# Completing a square for each off-diagonal term: one N–H σ bond and two lone pairs of adenine

Adenine (C₅H₅N₅, SMILES Nc1ncnc2[nH]cnc12, with its heavy atoms numbered from the left). Bond lengths in Å: N7–H14 1.01. We keep 6 electrons in 4 localized RHF/6-31G orbitals, and freeze the other 64. Filled in the mean field: 1 = σ(N7–H14), 2 = sp(N9), 3 = p(N7). Empty: 4 = σ*(N7–H14). Only the repulsion integrals that round to at least 20 millihartree in size are kept, and the mean field of the others is included in h.

H = Σ h_pq E_pq + ½ Σ (pq|rs) (E_pq E_rs − δ_qr E_ps), where E_pq = a†_p↑ a_q↑ + a†_p↓ a_q↓. It is defined by these rounded integrals, in units of 10 millihartree, with h_pq = h_qp and (pq|rs) = (qp|rs) = (rs|pq). Any others are zero.
h11 = −303, h22 = −207, h33 = −252, h44 = −189, h12 = −1, h14 = −33, h24 = 2
(11|11) = 77, (11|22) = 17, (11|33) = 52, (11|44) = 69, (22|22) = 75, (22|33) = 21, (22|44) = 17, (33|33) = 57, (33|44) = 47, (44|44) = 68
(13|13) = 5, (14|14) = 17, (34|34) = 2
(11|14) = 6, (22|14) = 2, (22|24) = −2, (33|14) = 12
(13|34) = 2

Proved bounds are rounded outwards, the gaps between them come from the printed numbers, and a number after “at most” is rounded up. Means, estimates and other approximate numbers below are rounded one at a time, so a list of them can miss its exact total in the last digit, and one that shows as zero may just be small. The bounds and gains that are used to compare choices come from unrounded coefficients, so a proof with rounded ones can differ from them. Choices that are combined are tuned again together, so their gains do not simply add.

The aim is to bound the lowest energy E with three up and three down electrons from below, by using the Cauchy–Schwarz inequality to trade every term that moves electrons for terms that only count them.

## A trial state

H is small enough to diagonalize numerically, so we use the ground state and its energy to choose a short trial state, allowing up to nine configurations and 30 determinants in all. For an upper bound, mix these configurations, where |2220⟩ means a†_1↑ a†_1↓ a†_2↑ a†_2↓ a†_3↑ a†_3↓ acting on the vacuum, and so on:
φ1 = |2220⟩
φ2 = |0222⟩
The determinant |2220⟩ has the energy −2·303 − 2·207 − 2·252 + 77 + 75 + 57 + 4·17 + 4·52 + 4·21 − 2·5 = −965. By the Slater–Condon rules, the lower triangle of ⟨φi|H + 965|φj⟩ is
φ1: 0
φ2: 17, 205
Take ψ = 50 φ1 − 4 φ2. Then ⟨ψ|H + 965|ψ⟩ = −3520 and ⟨ψ|ψ⟩ = 2516, so E ≤ −965 − 3520/2516 ≤ −966.39.

## The terms to pay for

Write a1 = a_1↑ and b1 = a_1↓, x1 = a1†a1 and y1 = b1†b1 for their occupations, x1′ = 1 − x1, and so on. Let D be the part of H that is diagonal in these occupations. The ground state can be taken even or odd under reversing all spins. Then a term and its mirror image have the same mean, so we add their coefficients, and we average over each determinant and its mirror image. Measured from −965, D has the values
|2220⟩ 0, |22↑↓⟩ 67, |2↑2↓⟩ 97, |↑22↓⟩ 99, |2202⟩ 165, |↑2↓2⟩ 170, |2↑↓2⟩ 189, |↑↓22⟩ 195, |0222⟩ 205, |2022⟩ 303

The amplitude of a single hop can depend on the other occupations. Wherever the hop can act, we can rewrite it by using x + x′ = 1 and the fixed numbers of electrons: the x′ add up to 1 and the y′ add up to 1. We choose the form whose pieces will be cheapest, which usually means factors that are rarely 1 in ψ:
a2†a1: −2 becomes −2 y1′ − 2 y1
a4†a1: −66 + 12 y1 + 4 x2 + 4 y2 + 20 x3 + 24 y3 becomes −14 y1′ − 6 y2′ − 26 y3′ − 2 y4′
a4†a2: 4 − 4 y2 becomes 4 y2′

The rest of H is then Σ t (X + X†), with these terms.

| term | X | t | 2t ⟨X⟩ in ψ |
| --- | --- | --- | --- |
| 1 | a1†b3†b1a3 | 5 | 0.00 |
| 2 | a1†b4†b3a3 | 4 | 0.00 |
| 3 | a1†b4†b1a4 | 17 | 0.00 |
| 4 | a3†b3†b1a1 | 5 | 0.00 |
| 5 | a3†b4†b3a1 | 4 | 0.00 |
| 6 | a3†b4†b3a4 | 2 | 0.00 |
| 7 | a4†b4†b1a1 | 17 | −2.70 |
| 8 | a4†b4†b3a3 | 2 | 0.00 |
| 9 | y1a2†a1 | −2 | 0.00 |
| 10 | y1′a2†a1 | −2 | 0.00 |
| 11 | y1′a4†a1 | −14 | 0.00 |
| 12 | y2′a4†a1 | −6 | 0.00 |
| 13 | y3′a4†a1 | −26 | 0.00 |
| 14 | y4′a4†a1 | −2 | 0.00 |
| 15 | y2′a4†a2 | 4 | 0.00 |

## Choosing how to factor each term

If X = ±A†B, and α and β are positive with αβ ≥ t², then
α A†A + β B†B + t (X + X†) = (αA ± tB)†(αA ± tB)/α + (β − t²/α) B†B ≥ 0.
So the term can be traded for −α A†A − β B†B, which is diagonal. In a state where these two have the means p and q, the best ratio is α/β = q/p, and the trade costs 2|t| √(pq). We want the factoring with the smallest pq, among those with at most two fermion operators in each factor. To estimate p and q, use ψ, adding 0.001 to the probability of every determinant, without normalizing again, so that none is free.

Term 3, a1†b4†b1a4:
(b4a1)†(b1a4): ⟨x1y4⟩ ≈ 0.009 and ⟨x4y1⟩ ≈ 0.009, which costs about 0.31
−(b1†a1)†(b4†a4): ⟨x1y1′⟩ ≈ 0.003 and ⟨x4y4′⟩ ≈ 0.003, which costs about 0.10
(a4†a1)†(b4†b1): ⟨x1x4′⟩ ≈ 0.9976 and ⟨y1y4′⟩ ≈ 0.9976, which costs about 33.92
(b1†b4)†(a1†a4): ⟨y1′y4⟩ ≈ 0.0104 and ⟨x1′x4⟩ ≈ 0.0104, which costs about 0.35
−(a4†b4)†(a1†b1): ⟨x4′y4⟩ ≈ 0.003 and ⟨x1′y1⟩ ≈ 0.003, which costs about 0.10
(a4†b1†)†(a1†b4†): ⟨x4′y1′⟩ ≈ 0.001 and ⟨x1′y4′⟩ ≈ 0.001, which costs about 0.03
Take (a4†b1†)†(a1†b4†).

Term 7, a4†b4†b1a1:
(b4a4)†(b1a1): ⟨x4y4⟩ ≈ 0.0154 and ⟨x1y1⟩ ≈ 1.0026, which costs about 4.22
−(b1†a4)†(b4†a1): ⟨x4y1′⟩ ≈ 0.00936 and ⟨x1y4′⟩ ≈ 0.99664, which costs about 3.28
(a1†a4)†(b4†b1): ⟨x1′x4⟩ ≈ 0.0104 and ⟨y1y4′⟩ ≈ 0.9976, which costs about 3.46
(b1†b4)†(a4†a1): ⟨y1′y4⟩ ≈ 0.0104 and ⟨x1x4′⟩ ≈ 0.9976, which costs about 3.46
−(a1†b4)†(a4†b1): ⟨x1′y4⟩ ≈ 0.00936 and ⟨x4′y1⟩ ≈ 0.99664, which costs about 3.28
(a1†b1†)†(a4†b4†): ⟨x1′y1′⟩ ≈ 0.00736 and ⟨x4′y4′⟩ ≈ 0.99464, which costs about 2.91
Take (a1†b1†)†(a4†b4†).

Term 11, y1′a4†a1:
(b1†a4)†(b1†a1): ⟨x4y1′⟩ ≈ 0.009 and ⟨x1y1′⟩ ≈ 0.003, which costs about 0.15
−(a1†b1†)†(a4†b1†): ⟨x1′y1′⟩ ≈ 0.0074 and ⟨x4′y1′⟩ ≈ 0.0010, which costs about 0.08
(y1′)†(a4†a1): ⟨y1′⟩ ≈ 0.0104 and ⟨x1x4′⟩ ≈ 0.9976, which costs about 2.85
(a1†a4)†(y1′): ⟨x1′x4⟩ ≈ 0.0104 and ⟨y1′⟩ ≈ 0.0104, which costs about 0.29
Take −(a1†b1†)†(a4†b1†).

Term 13, y3′a4†a1:
(b3†a4)†(b3†a1): ⟨x4y3′⟩ ≈ 0.003 and ⟨x1y3′⟩ ≈ 0.003, which costs about 0.16
−(a1†b3†)†(a4†b3†): ⟨x1′y3′⟩ ≈ 0.001 and ⟨x4′y3′⟩ ≈ 0.001, which costs about 0.05
(y3′)†(a4†a1): ⟨y3′⟩ ≈ 0.0040 and ⟨x1x4′⟩ ≈ 0.9976, which costs about 3.28
(a1†a4)†(y3′): ⟨x1′x4⟩ ≈ 0.010 and ⟨y3′⟩ ≈ 0.004, which costs about 0.33
Take −(a1†b3†)†(a4†b3†).

## Balancing the squares

Factor the other terms by the same rule. The bound will be the lowest value of what is left of D, so no determinant may be lowered too far. Each proof is tuned with a small margin for rounding and a slight preference for small α and β, which can lower its bound a little. With the ratios that suit ψ, |2220⟩ would be left at about −1.6. Shifting the ratios numerically, to make the lowest value as high as possible, gives these.

| term | t | X | α A†A | β B†B | slack in ψ |
| --- | --- | --- | --- | --- | --- |
| 1 | 5 | (a3†b1†)†(a1†b3†) | 5 x3′y1′ | 5 x1′y3′ | 0.00 |
| 2 | 4 | (a3†b3†)†(a1†b4†) | 5.2 x3′y3′ | 3.08 x1′y4′ | 0.00 |
| 3 | 17 | (a4†b1†)†(a1†b4†) | 17 x4′y1′ | 17 x1′y4′ | 0.00 |
| 4 | 5 | (a1†b1†)†(a3†b3†) | 0.9 x1′y1′ | 28 x3′y3′ | 0.01 |
| 5 | 4 | (a1†b3†)†(a3†b4†) | 4 x1′y3′ | 4 x3′y4′ | 0.00 |
| 6 | 2 | (a4†b3†)†(a3†b4†) | 2 x4′y3′ | 2 x3′y4′ | 0.00 |
| 7 | 17 | (a1†b1†)†(a4†b4†) | 201 x1′y1′ | 1.44 x4′y4′ | 0.01 |
| 8 | 2 | (a3†b3†)†(a4†b4†) | 132 x3′y3′ | 0.04 x4′y4′ | 0.04 |
| 9 | −2 | −(a1†b1)†(a2†b1) | 1.03 x1′y1 | 3.9 x2′y1 | 0.00 |
| 10 | −2 | −(a1†b1†)†(a2†b1†) | 0.25 x1′y1′ | 16 x2′y1′ | 0.00 |
| 11 | −14 | −(a1†b1†)†(a4†b1†) | 3.26 x1′y1′ | 60.2 x4′y1′ | 0.02 |
| 12 | −6 | −(a1†b2†)†(a4†b2†) | 6 x1′y2′ | 6 x4′y2′ | 0.00 |
| 13 | −26 | −(a1†b3†)†(a4†b3†) | 26 x1′y3′ | 26 x4′y3′ | 0.00 |
| 14 | −2 | −(a1†b4†)†(a4†b4†) | 102 x1′y4′ | 0.04 x4′y4′ | 0.04 |
| 15 | 4 | −(a2†b2†)†(a4†b2†) | 4 x2′y2′ | 4 x4′y2′ | 0.00 |

What is left of D is
|2220⟩ −1.52, |22↑↓⟩ 50, |2↑2↓⟩ 90.05, |↑22↓⟩ −1.155, |2202⟩ −0.2, |↑2↓2⟩ 149.485, |2↑↓2⟩ 187.05, |↑↓22⟩ 183.485, |0222⟩ −0.41, |2022⟩ 295.1
Its lowest value gives E ≥ −965 − 1.52 = −966.52. That is at most 0.13 below the upper bound. The slacks in the table account for 0.12, and determinants that are left above the lowest for 0.01.

## Looking for better squares

No ratios can do much better with these squares, because they can't rule out a mixture of determinants with about these probabilities, each including its mirror image, in which the terms lower the energy by as much as the squares allow:
|2220⟩ 0.992, |↑22↓⟩ 0.00075, |2202⟩ 0.00022, |0222⟩ 0.0070
These are rounded, and any under 0.000001 are left out, so they may not add up to exactly 1.

A new square can help only if it rules that mixture out.
- Another factoring can help only if its pq is smaller for the mixture.
- Putting 1 = a†a + aa† between A† and B, for any spin orbital, gives factors with one more fermion operator, which lower fewer determinants.
- A square of two products lets its term lower the energy, whatever its sign in ψ. If the term doesn't really lower the energy, add a third product that cancels the other two on ψ. Its cross terms change other terms' coefficients.

For each term, we scan all the other factorings, and all the ways to insert 1 just once in its present factoring, to find which cost least for the mixture. We also scan the terms' factors for a third product that cancels well. The candidates are the most promising few of each kind, judged by their costs and by the terms' signs in ψ.

With the best unrounded ratios, the squares so far give about −966.50. Here are the candidates that the scan picks, with costs from the unrounded probabilities, and each with the rise from that when all the ratios are balanced again (computed, not proved).
1. Factor some of term 1 as −(b1†a1)†(b3†a3). Its cost for the mixture goes from 0.00 to 0.00. Rise: 0.00.
2. Factor some of term 3 as −(b1†a1)†(b4†a4). Its cost for the mixture goes from 0.01 to 0.01. Rise: 0.00.
3. Square a1†b1† + a3†b3† + 0.08 a4†b4† for term 4. That term's full cost for the mixture is 0.01, and it contributes 0.00 in ψ. Rise: 0.02.
4. Insert y2 + y2′ in term 9, for −(a1†b2b1)†(a2†b2b1) − (a1†b2†b1)†(a2†b2†b1). Its cost for the mixture goes from 0.00 to 0.00. Rise: 0.00.
5. Square a1†b1† + a4†b1† + 0.08 a4†b4† for term 11. That term's full cost for the mixture is 0.05, and it contributes 0.00 in ψ. Rise: 0.06.
We add them in turn, largest rise first, and keep up to four that each gain more than 0.03 plus 6% of the gap to the upper bound, both alone and on top of those already kept. If together they close less than 15% of that gap, we keep none.
Take candidate 5, for a bound of about −966.44.

We scan again, and try four candidates, but none adds enough to keep. The best would raise the bound by about 0.02 (computed, not proved).

## The improved proof

With |A|² = A†A, subtract
25|a1†b1† + a4†b1† + 0.08 a4†b4†|², which takes 25 x1′y1′ + 25 x4′y1′ + 0.16 x4′y4′ from D
That leaves t = 15 for term 7, t = 11 for term 11 and t = 0 for term 14.

| term | t | X | α A†A | β B†B | slack in ψ |
| --- | --- | --- | --- | --- | --- |
| 1 | 5 | (a3†b1†)†(a1†b3†) | 5 x3′y1′ | 5 x1′y3′ | 0.00 |
| 2 | 4 | (a3†b3†)†(a1†b4†) | 2.71 x3′y3′ | 5.91 x1′y4′ | 0.00 |
| 3 | 17 | (a4†b1†)†(a1†b4†) | 17 x4′y1′ | 17 x1′y4′ | 0.00 |
| 4 | 5 | (a1†b1†)†(a3†b3†) | 0.89 x1′y1′ | 28.3 x3′y3′ | 0.01 |
| 5 | 4 | (a1†b3†)†(a3†b4†) | 4 x1′y3′ | 4 x3′y4′ | 0.00 |
| 6 | 2 | (a4†b3†)†(a3†b4†) | 2 x4′y3′ | 2 x3′y4′ | 0.00 |
| 7 | 15 | (a1†b1†)†(a4†b4†) | 178 x1′y1′ | 1.27 x4′y4′ | 0.01 |
| 8 | 2 | (a3†b3†)†(a4†b4†) | 134 x3′y3′ | 0.03 x4′y4′ | 0.03 |
| 9 | −2 | −(a1†b1)†(a2†b1) | 2 x1′y1 | 2 x2′y1 | 0.00 |
| 10 | −2 | −(a1†b1†)†(a2†b1†) | 0.25 x1′y1′ | 16 x2′y1′ | 0.00 |
| 11 | 11 | −(a1†b1†)†(a4†b1†) | 1.32 x1′y1′ | 92.1 x4′y1′ | 0.01 |
| 12 | −6 | −(a1†b2†)†(a4†b2†) | 6 x1′y2′ | 6 x4′y2′ | 0.00 |
| 13 | −26 | −(a1†b3†)†(a4†b3†) | 26 x1′y3′ | 26 x4′y3′ | 0.00 |
| 15 | 4 | −(a2†b2†)†(a4†b2†) | 4 x2′y2′ | 4 x4′y2′ | 0.00 |

What is left of D is
|2220⟩ −1.46, |22↑↓⟩ 50, |2↑2↓⟩ 91, |↑22↓⟩ 19.495, |2202⟩ −0.01, |↑2↓2⟩ 149, |2↑↓2⟩ 188, |↑↓22⟩ 183, |0222⟩ −0.46, |2022⟩ 297
Its lowest value gives E ≥ −965 − 1.46 = −966.46. That is at most 0.07 below the upper bound. The slacks in the table account for 0.06, the squares of three products for 0.00, and determinants that are left above the lowest for 0.01.

## Result

So −966.46 ≤ E ≤ −966.39 is proved for this Hamiltonian. The window is 0.07 wide (about 0.70 millihartree), against the 1.39 by which the upper bound lies below the lowest determinant. Diagonalizing in floating point gives E ≈ −966.42, which isn't part of the proof.

# The same method for one N–H σ bond and two lone pairs of adenine with its N7–H14 bond stretched to 1.45 Å

Adenine (C₅H₅N₅, SMILES Nc1ncnc2[nH]cnc12, with its heavy atoms numbered from the left), with its N7–H14 bond stretched from 1.01 to 1.45 Å. We keep 6 electrons in 4 localized RHF/6-31G orbitals, and freeze the other 64. Filled in the mean field: 1 = σ(N7–H14), 2 = sp(N9), 3 = p(N7). Empty: 4 = σ*(N7–H14). Only the repulsion integrals that round to at least 30 millihartree in size are kept, and the mean field of the others is included in h.

H = Σ h_pq E_pq + ½ Σ (pq|rs) (E_pq E_rs − δ_qr E_ps), where E_pq = a†_p↑ a_q↑ + a†_p↓ a_q↓. It is defined by these rounded integrals, in units of 10 millihartree, with h_pq = h_qp and (pq|rs) = (qp|rs) = (rs|pq). Any others are zero.
h11 = −262, h22 = −206, h33 = −243, h44 = −195, h12 = −1, h14 = −41, h24 = 3
(11|11) = 64, (11|22) = 17, (11|33) = 48, (11|44) = 58, (22|22) = 75, (22|33) = 21, (22|44) = 16, (33|33) = 56, (33|44) = 41, (44|44) = 61
(13|13) = 4, (14|14) = 17
(11|14) = 8, (22|14) = 2, (22|24) = −3, (33|14) = 14

The aim is to bound the lowest energy E with three up and three down electrons from below, by using the Cauchy–Schwarz inequality to trade every term that moves electrons for terms that only count them.

## A trial state

H is small enough to diagonalize numerically, so we use the ground state and its energy to choose a short trial state, allowing up to nine configurations and 30 determinants in all. For an upper bound, mix these configurations, where |2220⟩ means a†_1↑ a†_1↓ a†_2↑ a†_2↓ a†_3↑ a†_3↓ acting on the vacuum, and so on:
φ1 = |2220⟩
φ2 = |0222⟩
The determinant |2220⟩ has the energy −2·262 − 2·206 − 2·243 + 64 + 75 + 56 + 4·17 + 4·48 + 4·21 − 2·4 = −891. By the Slater–Condon rules, the lower triangle of ⟨φi|H + 891|φj⟩ is
φ1: 0
φ2: 17, 107
Take ψ = 20 φ1 − 3 φ2. Then ⟨ψ|H + 891|ψ⟩ = −1077 and ⟨ψ|ψ⟩ = 409, so E ≤ −891 − 1077/409 ≤ −893.63.

## The terms to pay for

The ground state can be taken even or odd under reversing all spins. Then a term and its mirror image have the same mean, so we add their coefficients, and we average over each determinant and its mirror image. Measured from −891, D has the values
|2220⟩ 0, |22↑↓⟩ 30, |↑22↓⟩ 49, |2↑2↓⟩ 57, |↑2↓2⟩ 89, |2202⟩ 95, |0222⟩ 107, |↑↓22⟩ 110, |2↑↓2⟩ 112, |2022⟩ 218

The amplitude of a single hop can depend on the other occupations. Wherever the hop can act, we can rewrite it by using x + x′ = 1 and the fixed numbers of electrons: the x′ add up to 1 and the y′ add up to 1. We choose the form whose pieces will be cheapest, which usually means factors that are rarely 1 in ψ:
a2†a1: −2 becomes −2 y1′ − 2 y1
a4†a1: −82 + 16 y1 + 4 x2 + 4 y2 + 28 x3 + 28 y3 becomes −18 y1′ − 6 y2′ − 30 y3′ − 2 y4′
a4†a2: 6 − 6 y2 becomes 6 y2′

The rest of H is then Σ t (X + X†), with these terms.

| term | X | t | 2t ⟨X⟩ in ψ |
| --- | --- | --- | --- |
| 1 | a1†b3†b1a3 | 4 | 0.00 |
| 2 | a1†b4†b1a4 | 17 | 0.00 |
| 3 | a3†b3†b1a1 | 4 | 0.00 |
| 4 | a4†b4†b1a1 | 17 | −4.99 |
| 5 | y1a2†a1 | −2 | 0.00 |
| 6 | y1′a2†a1 | −2 | 0.00 |
| 7 | y1′a4†a1 | −18 | 0.00 |
| 8 | y2′a4†a1 | −6 | 0.00 |
| 9 | y3′a4†a1 | −30 | 0.00 |
| 10 | y4′a4†a1 | −2 | 0.00 |
| 11 | y2′a4†a2 | 6 | 0.00 |

## Choosing how to factor each term

Term 2, a1†b4†b1a4:
(b4a1)†(b1a4): ⟨x1y4⟩ ≈ 0.009 and ⟨x4y1⟩ ≈ 0.009, which costs about 0.31
−(b1†a1)†(b4†a4): ⟨x1y1′⟩ ≈ 0.003 and ⟨x4y4′⟩ ≈ 0.003, which costs about 0.10
(a4†a1)†(b4†b1): ⟨x1x4′⟩ ≈ 0.982 and ⟨y1y4′⟩ ≈ 0.982, which costs about 33.39
(b1†b4)†(a1†a4): ⟨y1′y4⟩ ≈ 0.026 and ⟨x1′x4⟩ ≈ 0.026, which costs about 0.88
−(a4†b4)†(a1†b1): ⟨x4′y4⟩ ≈ 0.003 and ⟨x1′y1⟩ ≈ 0.003, which costs about 0.10
(a4†b1†)†(a1†b4†): ⟨x4′y1′⟩ ≈ 0.001 and ⟨x1′y4′⟩ ≈ 0.001, which costs about 0.03
Take (a4†b1†)†(a1†b4†).

Term 4, a4†b4†b1a1:
(b4a4)†(b1a1): ⟨x4y4⟩ ≈ 0.031 and ⟨x1y1⟩ ≈ 0.987, which costs about 5.95
−(b1†a4)†(b4†a1): ⟨x4y1′⟩ ≈ 0.025005 and ⟨x1y4′⟩ ≈ 0.980995, which costs about 5.33
(a1†a4)†(b4†b1): ⟨x1′x4⟩ ≈ 0.026 and ⟨y1y4′⟩ ≈ 0.982, which costs about 5.43
(b1†b4)†(a4†a1): ⟨y1′y4⟩ ≈ 0.026 and ⟨x1x4′⟩ ≈ 0.982, which costs about 5.43
−(a1†b4)†(a4†b1): ⟨x1′y4⟩ ≈ 0.025005 and ⟨x4′y1⟩ ≈ 0.980995, which costs about 5.33
(a1†b1†)†(a4†b4†): ⟨x1′y1′⟩ ≈ 0.023 and ⟨x4′y4′⟩ ≈ 0.979, which costs about 5.10
Take (a1†b1†)†(a4†b4†).

Term 7, y1′a4†a1:
(b1†a4)†(b1†a1): ⟨x4y1′⟩ ≈ 0.025 and ⟨x1y1′⟩ ≈ 0.003, which costs about 0.31
−(a1†b1†)†(a4†b1†): ⟨x1′y1′⟩ ≈ 0.023 and ⟨x4′y1′⟩ ≈ 0.001, which costs about 0.17
(y1′)†(a4†a1): ⟨y1′⟩ ≈ 0.026 and ⟨x1x4′⟩ ≈ 0.982, which costs about 5.75
(a1†a4)†(y1′): ⟨x1′x4⟩ ≈ 0.026 and ⟨y1′⟩ ≈ 0.026, which costs about 0.94
Take −(a1†b1†)†(a4†b1†).

Term 9, y3′a4†a1:
(b3†a4)†(b3†a1): ⟨x4y3′⟩ ≈ 0.003 and ⟨x1y3′⟩ ≈ 0.003, which costs about 0.18
−(a1†b3†)†(a4†b3†): ⟨x1′y3′⟩ ≈ 0.001 and ⟨x4′y3′⟩ ≈ 0.001, which costs about 0.06
(y3′)†(a4†a1): ⟨y3′⟩ ≈ 0.004 and ⟨x1x4′⟩ ≈ 0.982, which costs about 3.76
(a1†a4)†(y3′): ⟨x1′x4⟩ ≈ 0.026 and ⟨y3′⟩ ≈ 0.004, which costs about 0.61
Take −(a1†b3†)†(a4†b3†).

## Balancing the squares

Factor the other terms by the same rule. With the ratios that suit ψ, |↑22↓⟩ would be left at about −43.5. Shifting the ratios numerically, to make the lowest value as high as possible, gives these.

| term | t | X | α A†A | β B†B | slack in ψ |
| --- | --- | --- | --- | --- | --- |
| 1 | 4 | (a3†b1†)†(a1†b3†) | 4 x3′y1′ | 4 x1′y3′ | 0.00 |
| 2 | 17 | (a4†b1†)†(a1†b4†) | 17 x4′y1′ | 17 x1′y4′ | 0.00 |
| 3 | 4 | (a1†b1†)†(a3†b3†) | 0.25 x1′y1′ | 65 x3′y3′ | 0.01 |
| 4 | 17 | (a1†b1†)†(a4†b4†) | 101 x1′y1′ | 2.87 x4′y4′ | 0.04 |
| 5 | −2 | −(a1†b1)†(a2†b1) | 0.29 x1′y1 | 14 x2′y1 | 0.00 |
| 6 | −2 | −(a1†b1†)†(a2†b1†) | 0.13 x1′y1′ | 32 x2′y1′ | 0.00 |
| 7 | −18 | −(a1†b1†)†(a4†b1†) | 7.77 x1′y1′ | 41.7 x4′y1′ | 0.17 |
| 8 | −6 | −(a1†b2†)†(a4†b2†) | 6 x1′y2′ | 6 x4′y2′ | 0.00 |
| 9 | −30 | −(a1†b3†)†(a4†b3†) | 30 x1′y3′ | 30 x4′y3′ | 0.00 |
| 10 | −2 | −(a1†b4†)†(a4†b4†) | 27 x1′y4′ | 0.15 x4′y4′ | 0.15 |
| 11 | 6 | −(a2†b2†)†(a4†b2†) | 6 x2′y2′ | 6 x4′y2′ | 0.00 |

What is left of D is
|2220⟩ −3.02, |22↑↓⟩ 15, |↑22↓⟩ −2.495, |2↑2↓⟩ 44, |↑2↓2⟩ 69.855, |2202⟩ 30, |0222⟩ −2.15, |↑↓22⟩ 90.855, |2↑↓2⟩ 105, |2022⟩ 198
Its lowest value gives E ≥ −891 − 3.02 = −894.02. That is at most 0.39 below the upper bound. The slacks in the table account for 0.37, and determinants that are left above the lowest for 0.02.

## Looking for better squares

No ratios can do much better with these squares, because they can't rule out a mixture of determinants with about these probabilities, each including its mirror image, in which the terms lower the energy by as much as the squares allow:
|2220⟩ 0.963, |↑22↓⟩ 0.0098, |2↑2↓⟩ 0.0000031, |2202⟩ 0.000045, |0222⟩ 0.027, |↑↓22⟩ 0.0000044
These are rounded, and any under 0.000001 are left out, so they may not add up to exactly 1.

With the best unrounded ratios, the squares so far give about −893.97. Here are the candidates that the scan picks, with costs from the unrounded probabilities, and each with the rise from that when all the ratios are balanced again (computed, not proved).
1. Factor some of term 1 as −(b1†a1)†(b3†a3). Its cost for the mixture goes from 0.00 to 0.00. Rise: 0.00.
2. Insert y2 + y2′ in term 5, for −(a1†b2b1)†(a2†b2b1) − (a1†b2†b1)†(a2†b2†b1). Its cost for the mixture goes from 0.00 to 0.00. Rise: 0.00.
3. Square a1†b1† + a4†b1† + 0.15 a4†b4† for term 7. That term's full cost for the mixture is 0.41, and it contributes 0.00 in ψ. Rise: 0.32.
4. Factor some of term 8 as (b2†a4)†(b2†a1). Its cost for the mixture goes from 0.00 to 0.00. Rise: 0.00.
Take candidate 3, for a bound of about −893.65.

We scan again, and try three candidates, but none raises the bound by as much as 0.01 (computed, not proved).

## The improved proof

With |A|² = A†A, subtract
18|a1†b1† + a4†b1† + 0.15 a4†b4†|², which takes 18 x1′y1′ + 18 x4′y1′ + 0.405 x4′y4′ from D
That leaves t = 14.3 for term 4, t = 0 for term 7 and t = 0.7 for term 10.

| term | t | X | α A†A | β B†B | slack in ψ |
| --- | --- | --- | --- | --- | --- |
| 1 | 4 | (a3†b1†)†(a1†b3†) | 4 x3′y1′ | 4 x1′y3′ | 0.00 |
| 2 | 17 | (a4†b1†)†(a1†b4†) | 17 x4′y1′ | 17 x1′y4′ | 0.00 |
| 3 | 4 | (a1†b1†)†(a3†b3†) | 0.26 x1′y1′ | 62 x3′y3′ | 0.01 |
| 4 | 14.3 | (a1†b1†)†(a4†b4†) | 90.9 x1′y1′ | 2.25 x4′y4′ | 0.01 |
| 5 | −2 | −(a1†b1)†(a2†b1) | 1.44 x1′y1 | 2.78 x2′y1 | 0.00 |
| 6 | −2 | −(a1†b1†)†(a2†b1†) | 0.13 x1′y1′ | 31 x2′y1′ | 0.00 |
| 8 | −6 | −(a1†b2†)†(a4†b2†) | 6 x1′y2′ | 6 x4′y2′ | 0.00 |
| 9 | −30 | −(a1†b3†)†(a4†b3†) | 30 x1′y3′ | 30 x4′y3′ | 0.00 |
| 10 | 0.7 | −(a1†b4†)†(a4†b4†) | 49 x1′y4′ | 0.01 x4′y4′ | 0.01 |
| 11 | 6 | −(a2†b2†)†(a4†b2†) | 6 x2′y2′ | 6 x4′y2′ | 0.00 |

What is left of D is
|2220⟩ −2.665, |22↑↓⟩ 15, |↑22↓⟩ −2.22, |2↑2↓⟩ 49.61, |↑2↓2⟩ 69.28, |2202⟩ 33, |0222⟩ −2.29, |↑↓22⟩ 90.78, |2↑↓2⟩ 110.61, |2022⟩ 209.22
Its lowest value gives E ≥ −891 − 2.665 = −893.665. That is at most 0.04 below the upper bound. The slacks in the table account for 0.03, the squares of three products for 0.00, and determinants that are left above the lowest for 0.01.

## Result

So, rounding outwards, −893.67 ≤ E ≤ −893.63 is proved for this Hamiltonian. The window is 0.04 wide (about 0.40 millihartree), against the 2.63 by which the upper bound lies below the lowest determinant. Diagonalizing in floating point gives E ≈ −893.64, which isn't part of the proof.

# The same method for one N–H σ bond and two lone pairs of adenine with its N7–H14 bond stretched to 2.10 Å

Adenine (C₅H₅N₅, SMILES Nc1ncnc2[nH]cnc12, with its heavy atoms numbered from the left), with its N7–H14 bond stretched from 1.01 to 2.10 Å. We keep 6 electrons in 4 localized RHF/6-31G orbitals, and freeze the other 64. Filled in the mean field: 1 = σ(N7–H14), 2 = sp(N9), 3 = p(N7). Empty: 4 = σ*(N7–H14). Only the repulsion integrals that round to at least 30 millihartree in size are kept, and the mean field of the others is included in h.

H = Σ h_pq E_pq + ½ Σ (pq|rs) (E_pq E_rs − δ_qr E_ps), where E_pq = a†_p↑ a_q↑ + a†_p↓ a_q↓. It is defined by these rounded integrals, in units of 10 millihartree, with h_pq = h_qp and (pq|rs) = (qp|rs) = (rs|pq). Any others are zero.
h11 = −243, h22 = −204, h33 = −236, h44 = −181, h12 = −1, h14 = −46, h24 = 5
(11|11) = 57, (11|22) = 16, (11|33) = 46, (11|44) = 47, (22|22) = 74, (22|33) = 22, (22|44) = 15, (33|33) = 56, (33|44) = 35, (44|44) = 53
(13|13) = 5, (14|14) = 16
(11|14) = 12, (22|14) = 3, (22|24) = −5, (33|14) = 14, (44|24) = 3

The aim is to bound the lowest energy E with three up and three down electrons from below, by using the Cauchy–Schwarz inequality to trade every term that moves electrons for terms that only count them.

## A trial state

H is small enough to diagonalize numerically, so we use the ground state and its energy to choose a short trial state, allowing up to nine configurations and 30 determinants in all. For an upper bound, mix these configurations, where |↑22↓⟩ means a†_1↑ a†_2↑ a†_2↓ a†_3↑ a†_3↓ a†_4↓ acting on the vacuum, and so on:
φ1 = |2220⟩
φ2 = |0222⟩
φ3 = |↑22↓⟩ − |↓22↑⟩
The determinant |2220⟩ has the energy −2·243 − 2·204 − 2·236 + 57 + 74 + 56 + 4·16 + 4·46 + 4·22 − 2·5 = −853. By the Slater–Condon rules, the lower triangle of ⟨φi|H + 853|φj⟩ is
φ1: 0
φ2: 16, 82
φ3: 0, −24, 98
Take ψ = 20 φ1 − 4 φ2 − φ3. Then ⟨ψ|H + 853|ψ⟩ = −1342 and ⟨ψ|ψ⟩ = 418, so E ≤ −853 − 1342/418 ≤ −856.21.

## The terms to pay for

The ground state can be taken even or odd under reversing all spins. Then a term and its mirror image have the same mean, so we add their coefficients, and we average over each determinant and its mirror image. Measured from −853, D has the values
|2220⟩ 0, |22↑↓⟩ 11, |↑22↓⟩ 33, |2↑2↓⟩ 36, |2202⟩ 61, |↑2↓2⟩ 61, |2↑↓2⟩ 72, |↑↓22⟩ 76, |0222⟩ 82, |2022⟩ 169

The amplitude of a single hop can depend on the other occupations. Wherever the hop can act, we can rewrite it by using x + x′ = 1 and the fixed numbers of electrons: the x′ add up to 1 and the y′ add up to 1. We choose the form whose pieces will be cheapest, which usually means factors that are rarely 1 in ψ:
a2†a1: −2 becomes −2 y1′ − 2 y2′ − 2 y3′ − 2 y4′
a4†a1: −92 + 24 y1 + 6 x2 + 6 y2 + 28 x3 + 28 y3 becomes −24 y1′ − 6 y2′ − 28 y3′
a4†a2: 10 − 10 y2 + 6 y4 becomes 6 y1′ + 16 y2′ + 6 y3′

The rest of H is then Σ t (X + X†), with these terms.

| term | X | t | 2t ⟨X⟩ in ψ |
| --- | --- | --- | --- |
| 1 | a1†b3†b1a3 | 5 | 0.00 |
| 2 | a1†b4†b1a4 | 16 | 0.08 |
| 3 | a3†b3†b1a1 | 5 | 0.00 |
| 4 | a4†b4†b1a1 | 16 | −6.12 |
| 5 | y1′a2†a1 | −2 | 0.00 |
| 6 | y2′a2†a1 | −2 | 0.00 |
| 7 | y3′a2†a1 | −2 | 0.00 |
| 8 | y4′a2†a1 | −2 | 0.00 |
| 9 | y1′a4†a1 | −24 | −0.46 |
| 10 | y2′a4†a1 | −6 | 0.00 |
| 11 | y3′a4†a1 | −28 | 0.00 |
| 12 | y1′a4†a2 | 6 | 0.00 |
| 13 | y2′a4†a2 | 16 | 0.00 |
| 14 | y3′a4†a2 | 6 | 0.00 |

## Choosing how to factor each term

Term 2, a1†b4†b1a4:
(b4a1)†(b1a4): ⟨x1y4⟩ ≈ 0.0114 and ⟨x4y1⟩ ≈ 0.0114, which costs about 0.36
−(b1†a1)†(b4†a4): ⟨x1y1′⟩ ≈ 0.0054 and ⟨x4y4′⟩ ≈ 0.0054, which costs about 0.17
(a4†a1)†(b4†b1): ⟨x1x4′⟩ ≈ 0.9633 and ⟨y1y4′⟩ ≈ 0.9633, which costs about 30.83
(b1†b4)†(a1†a4): ⟨y1′y4⟩ ≈ 0.0447 and ⟨x1′x4⟩ ≈ 0.0447, which costs about 1.43
−(a4†b4)†(a1†b1): ⟨x4′y4⟩ ≈ 0.0054 and ⟨x1′y1⟩ ≈ 0.0054, which costs about 0.17
(a4†b1†)†(a1†b4†): ⟨x4′y1′⟩ ≈ 0.0034 and ⟨x1′y4′⟩ ≈ 0.0034, which costs about 0.11
Take (a4†b1†)†(a1†b4†).

Term 4, a4†b4†b1a1:
(b4a4)†(b1a1): ⟨x4y4⟩ ≈ 0.0473 and ⟨x1y1⟩ ≈ 0.9659, which costs about 6.84
−(b1†a4)†(b4†a1): ⟨x4y1′⟩ ≈ 0.0413 and ⟨x1y4′⟩ ≈ 0.9599, which costs about 6.37
(a1†a4)†(b4†b1): ⟨x1′x4⟩ ≈ 0.0447 and ⟨y1y4′⟩ ≈ 0.9633, which costs about 6.64
(b1†b4)†(a4†a1): ⟨y1′y4⟩ ≈ 0.0447 and ⟨x1x4′⟩ ≈ 0.9633, which costs about 6.64
−(a1†b4)†(a4†b1): ⟨x1′y4⟩ ≈ 0.0413 and ⟨x4′y1⟩ ≈ 0.9599, which costs about 6.37
(a1†b1†)†(a4†b4†): ⟨x1′y1′⟩ ≈ 0.0393 and ⟨x4′y4′⟩ ≈ 0.9579, which costs about 6.21
Take (a1†b1†)†(a4†b4†).

Term 9, y1′a4†a1:
(b1†a4)†(b1†a1): ⟨x4y1′⟩ ≈ 0.0413 and ⟨x1y1′⟩ ≈ 0.0054, which costs about 0.72
−(a1†b1†)†(a4†b1†): ⟨x1′y1′⟩ ≈ 0.0393 and ⟨x4′y1′⟩ ≈ 0.0034, which costs about 0.55
(y1′)†(a4†a1): ⟨y1′⟩ ≈ 0.0447 and ⟨x1x4′⟩ ≈ 0.9633, which costs about 9.96
(a1†a4)†(y1′): ⟨x1′x4⟩ ≈ 0.04467 and ⟨y1′⟩ ≈ 0.04467, which costs about 2.14
Take −(a1†b1†)†(a4†b1†).

Term 11, y3′a4†a1:
(b3†a4)†(b3†a1): ⟨x4y3′⟩ ≈ 0.003 and ⟨x1y3′⟩ ≈ 0.003, which costs about 0.17
−(a1†b3†)†(a4†b3†): ⟨x1′y3′⟩ ≈ 0.001 and ⟨x4′y3′⟩ ≈ 0.001, which costs about 0.06
(y3′)†(a4†a1): ⟨y3′⟩ ≈ 0.004 and ⟨x1x4′⟩ ≈ 0.963, which costs about 3.48
(a1†a4)†(y3′): ⟨x1′x4⟩ ≈ 0.045 and ⟨y3′⟩ ≈ 0.004, which costs about 0.75
Take −(a1†b3†)†(a4†b3†).

## Balancing the squares

Factor the other terms by the same rule. With the ratios that suit ψ, |↑22↓⟩ would be left at about −26.0. Shifting the ratios numerically, to make the lowest value as high as possible, gives these.

| term | t | X | α A†A | β B†B | slack in ψ |
| --- | --- | --- | --- | --- | --- |
| 1 | 5 | (a3†b1†)†(a1†b3†) | 5 x3′y1′ | 5 x1′y3′ | 0.00 |
| 2 | 16 | (a4†b1†)†(a1†b4†) | 16 x4′y1′ | 16 x1′y4′ | 0.15 |
| 3 | 5 | (a1†b1†)†(a3†b3†) | 0.4 x1′y1′ | 64 x3′y3′ | 0.02 |
| 4 | 16 | (a1†b1†)†(a4†b4†) | 70.6 x1′y1′ | 3.63 x4′y4′ | 0.05 |
| 5 | −2 | −(a1†b1†)†(a2†b1†) | 0.1 x1′y1′ | 43 x2′y1′ | 0.00 |
| 6 | −2 | −(a1†b2†)†(a2†b2†) | 2 x1′y2′ | 2 x2′y2′ | 0.00 |
| 7 | −2 | −(a1†b3†)†(a2†b3†) | 2 x1′y3′ | 2 x2′y3′ | 0.00 |
| 8 | −2 | −(a1†b4†)†(a2†b4†) | 0.16 x1′y4′ | 25 x2′y4′ | 0.00 |
| 9 | −24 | −(a1†b1†)†(a4†b1†) | 14.26 x1′y1′ | 40.4 x4′y1′ | 0.18 |
| 10 | −6 | −(a1†b2†)†(a4†b2†) | 6 x1′y2′ | 6 x4′y2′ | 0.00 |
| 11 | −28 | −(a1†b3†)†(a4†b3†) | 32.6 x1′y3′ | 24.05 x4′y3′ | 0.00 |
| 12 | 6 | −(a2†b1†)†(a4†b1†) | 77 x2′y1′ | 0.47 x4′y1′ | 0.00 |
| 13 | 16 | −(a2†b2†)†(a4†b2†) | 16 x2′y2′ | 16 x4′y2′ | 0.00 |
| 14 | 6 | −(a2†b3†)†(a4†b3†) | 6.99 x2′y3′ | 5.16 x4′y3′ | 0.00 |

What is left of D is
|2220⟩ −3.63, |22↑↓⟩ −3.605, |↑22↓⟩ −3.515, |2↑2↓⟩ 12.5, |2202⟩ −3, |↑2↓2⟩ 38.7, |2↑↓2⟩ 67.505, |↑↓22⟩ 12, |0222⟩ −3.36, |2022⟩ 151
Its lowest value gives E ≥ −853 − 3.63 = −856.63. That is at most 0.42 below the upper bound. The slacks in the table account for 0.40, and determinants that are left above the lowest for 0.01. Rounding accounts for the remaining 0.01.

## Looking for better squares

No ratios can do much better with these squares, because they can't rule out a mixture of determinants with about these probabilities, each including its mirror image, in which the terms lower the energy by as much as the squares allow:
|2220⟩ 0.921, |↑22↓⟩ 0.032, |2↑2↓⟩ 0.000030, |2202⟩ 0.00028, |↑↓22⟩ 0.00012, |0222⟩ 0.047
These are rounded, and any under 0.000001 are left out, so they may not add up to exactly 1.

With the best unrounded ratios, the squares so far give about −856.60. Here are the candidates that the scan picks, with costs from the unrounded probabilities, and each with the rise from that when all the ratios are balanced again (computed, not proved).
1. Factor some of term 1 as −(b1†a1)†(b3†a3). Its cost for the mixture goes from 0.00 to 0.00. Rise: 0.00.
2. Square a4†b1† + a1†b4† + 0.5 a1†b1† for term 2. That term's full cost for the mixture is 0.52, and it contributes 0.08 in ψ. Rise: 0.37.
3. Factor some of term 10 as (b2†a4)†(b2†a1). Its cost for the mixture goes from 0.00 to 0.00. Rise: 0.00.
4. Square a2†b1† − a4†b1† − 0.25 a1†b1† for term 12. That term's full cost for the mixture is 0.01, and it contributes 0.00 in ψ. Rise: 0.00.
Take candidate 2, for a bound of about −856.23.

We scan again, and try three candidates, but none raises the bound by as much as 0.01 (computed, not proved).

## The improved proof

With |A|² = A†A, subtract
16|a4†b1† + a1†b4† + 0.5 a1†b1†|², which takes 16 x4′y1′ + 16 x1′y4′ + 4 x1′y1′ from D
That leaves t = 0 for term 2 and t = −8 for term 9.

| term | t | X | α A†A | β B†B | slack in ψ |
| --- | --- | --- | --- | --- | --- |
| 1 | 5 | (a3†b1†)†(a1†b3†) | 5 x3′y1′ | 5 x1′y3′ | 0.00 |
| 3 | 5 | (a1†b1†)†(a3†b3†) | 0.4 x1′y1′ | 64 x3′y3′ | 0.02 |
| 4 | 16 | (a1†b1†)†(a4†b4†) | 78.8 x1′y1′ | 3.25 x4′y4′ | 0.00 |
| 5 | −2 | −(a1†b1†)†(a2†b1†) | 0.11 x1′y1′ | 39 x2′y1′ | 0.00 |
| 6 | −2 | −(a1†b2†)†(a2†b2†) | 2 x1′y2′ | 2 x2′y2′ | 0.00 |
| 7 | −2 | −(a1†b3†)†(a2†b3†) | 2 x1′y3′ | 2 x2′y3′ | 0.00 |
| 8 | −2 | −(a1†b4†)†(a2†b4†) | 0.49 x1′y4′ | 8.2 x2′y4′ | 0.00 |
| 9 | −8 | −(a1†b1†)†(a4†b1†) | 1.68 x1′y1′ | 38.3 x4′y1′ | 0.00 |
| 10 | −6 | −(a1†b2†)†(a4†b2†) | 6 x1′y2′ | 6 x4′y2′ | 0.00 |
| 11 | −28 | −(a1†b3†)†(a4†b3†) | 33.4 x1′y3′ | 23.48 x4′y3′ | 0.00 |
| 12 | 6 | −(a2†b1†)†(a4†b1†) | 24.8 x2′y1′ | 1.46 x4′y1′ | 0.00 |
| 13 | 16 | −(a2†b2†)†(a4†b2†) | 16 x2′y2′ | 16 x4′y2′ | 0.00 |
| 14 | 6 | −(a2†b3†)†(a4†b3†) | 7.17 x2′y3′ | 5.03 x4′y3′ | 0.00 |

What is left of D is
|2220⟩ −3.25, |22↑↓⟩ −3.255, |↑22↓⟩ −3.125, |2↑2↓⟩ 20.9, |2202⟩ −3, |↑2↓2⟩ 38.3, |2↑↓2⟩ 67.415, |↑↓22⟩ 40.1, |0222⟩ −2.99, |2022⟩ 151
Its lowest value gives E ≥ −853 − 3.255 = −856.255. That is at most 0.05 below the upper bound. The slacks in the table account for 0.02, the squares of three products for 0.00, and determinants that are left above the lowest for 0.02. Rounding accounts for the remaining 0.01.

## Result

So, rounding outwards, −856.26 ≤ E ≤ −856.21 is proved for this Hamiltonian. The window is 0.05 wide (about 0.50 millihartree), against the 3.21 by which the upper bound lies below the lowest determinant. Diagonalizing in floating point gives E ≈ −856.23, which isn't part of the proof.